Testing a local energy checked on a grid for a cosh-type well on the line

(a) A particle on the line has H = −d²/dx² + V with V = 4 cosh²x − 10 sech⁴x (ħ²/2m = 1). E₀ is its lowest energy. The ground state has no node, so work among even states. Put y = sech²x ∈ (0, 1], so that y′ = −2y tanh x, tanh²x = 1 − y and V = 4/y − 10y². Let C be the least value of Hξ/ξ at y = 1/2, 3/4 and 1, where ξ > 0 has −ξ′/ξ = (11/3 + 2y²/3) tanh x. Prove or refute the claim E₀ ≥ C.
(b) As in (a), with V = 4 cosh²x − 16 sech⁴x (which becomes 4/y − 16y²) and −ξ′/ξ = (5/2 + 3y²) tanh x.

Bounds are rounded outwards (lower ones down, upper ones up), and in the proof C is rounded towards E₀. Gaps and percentages come from the rounded numbers as printed.

(a) The local energy is 4/y − 10y² + (11y/3 − 8y²/3 + 10y³/3) − (121/9 − 121y/9 + 44y²/9 − 44y³/9 + 4y⁴/9 − 4y⁵/9) = 4/y − 121/9 + 154y/9 − 158y²/9 + 74y³/9 − 4y⁴/9 + 4y⁵/9, with the values
  y = 1/2: 8 − 121/9 + 77/9 − 79/18 + 37/36 − 1/36 + 1/72 = −19/72
  y = 3/4: 16/3 − 121/9 + 77/6 − 79/8 + 111/32 − 9/64 + 27/256 = −3961/2304
  y = 1: 4 − 121/9 + 154/9 − 158/9 + 74/9 − 4/9 + 4/9 = −5/3
so C = −3961/2304 < −1.7191. But at y = 4/5 it is 5 − 121/9 + 616/45 − 2528/225 + 4736/1125 − 1024/5625 + 4096/28125 = −51124/28125, which is lower, so Barta's inequality with ξ does not give C.

For real W(x), integrating ‖ψ′ + Wψ‖² by parts gives H = A†A + U, with A = d/dx + W and U = V + W′ − W². As A†A ≥ 0, E₀ ≥ inf U, and a number lies under U if the difference can be written with no negative term. With W = (a + by²) tanh x, U = 4/y − a² + (a² + a)y − (2ab + 4b + 10)y² + (2ab + 5b)y³ − b²y⁴ + b²y⁵, and inf U is largest near a = 4.17 and b = 0.141. For W = (21/5 + y²/10) tanh x,
  W′ = 21y/5 − 2y²/5 + y³/2 and W² = 441/25 − 441y/25 + 21y²/25 − 21y³/25 + y⁴/100 − y⁵/100
  U = 4/y − 441/25 + 546y/25 − 281y²/25 + 67y³/50 − y⁴/100 + y⁵/100
  y(U + 17/10) = 4 − 797y/50 + 546y²/25 − 281y³/25 + 67y⁴/50 − y⁵/100 + y⁶/100 = (1 − y)[(y − 2/3)²[(1 − y)(413/300 + 7y/300 + y²/100) + 12757/2700] + 2(y − 4/5)² + (2/243 − 13y/4050)] ≥ 0
so E₀ ≥ −17/10 = −1.7. That exceeds C, so the claim is true here.

Upper bound. The mean energy of any trial state is at least E₀. The state ψ = (sech x)^a has ⟨yⁿ⁺¹⟩/⟨yⁿ⟩ = 2(a + n)/(2a + 2n + 1), and kinetic energy a²/(2a + 1). So ⟨H⟩ = a²/(2a + 1) + 2(2a − 1)/(a − 1) − 40a(a + 1)/((2a + 1)(2a + 3)), which has a minimum near a = 4.39, and a = 13/3 gives E₀ ≤ 169/87 + 23/5 − 1664/203 = −5038/3045 < −1.6545.

So −1.7000 ≤ E₀ ≤ −1.6545, a gap of 1.0% of the zero-point energy (4.34). Numerically (uncertified) E₀ ≈ −1.65718. On the same scale the lower bound misses it by 0.99%, and the upper by 0.062%. C ≈ −1.71918 lies below the numerical E₀ by 1.4% of that scale.

(b) The local energy is 4/y − 16y² + (5y/2 − 12y² + 15y³) − (25/4 − 25y/4 + 15y² − 15y³ + 9y⁴ − 9y⁵) = 4/y − 25/4 + 35y/4 − 43y² + 30y³ − 9y⁴ + 9y⁵, with the values
  y = 1/2: 8 − 25/4 + 35/8 − 43/4 + 15/4 − 9/16 + 9/32 = −37/32
  y = 3/4: 16/3 − 25/4 + 105/16 − 387/16 + 405/32 − 729/256 + 2187/1024 = −20267/3072
  y = 1: 4 − 25/4 + 35/4 − 43 + 30 − 9 + 9 = −13/2
so C = −20267/3072 > −6.5974. But at y = 4/5 it is 5 − 25/4 + 7 − 688/25 + 384/25 − 2304/625 + 9216/3125 = −89341/12500, which is lower, so Barta's inequality with ξ does not give C.

The state ψ = (sech x)^a has ⟨yⁿ⁺¹⟩/⟨yⁿ⟩ = 2(a + n)/(2a + 2n + 1), and kinetic energy a²/(2a + 1). So ⟨H⟩ = a²/(2a + 1) + 2(2a − 1)/(a − 1) − 64a(a + 1)/((2a + 1)(2a + 3)), which has a minimum near a = 5.24, and a = 5 gives E₀ ≤ 25/11 + 9/2 − 1920/143 = −173/26 < −6.6538. That is less than C, so the claim is false.

A valid lower bound. With W = a tanh x, U = 4/y − a² + (a² + a)y − 16y², and inf U is largest near a = 5.18. For W = (31/6) tanh x,
  W′ = 31y/6 and W² = 961/36 − 961y/36
  U = 4/y − 961/36 + 1147y/36 − 16y²
  y(U + 41/6) = 4 − 715y/36 + 1147y²/36 − 16y³ = (1 − y)[16(y − 1/2)² + 5y/36] ≥ 0
so E₀ ≥ −41/6 > −6.8334.

So −6.8334 ≤ E₀ ≤ −6.6538, a gap of 3.4% of the zero-point energy (5.34). Numerically (uncertified) E₀ ≈ −6.65964. On the same scale the lower bound misses it by 3.3%, and the upper by 0.11%. C ≈ −6.59733 lies above the numerical E₀ by 1.2% of that scale.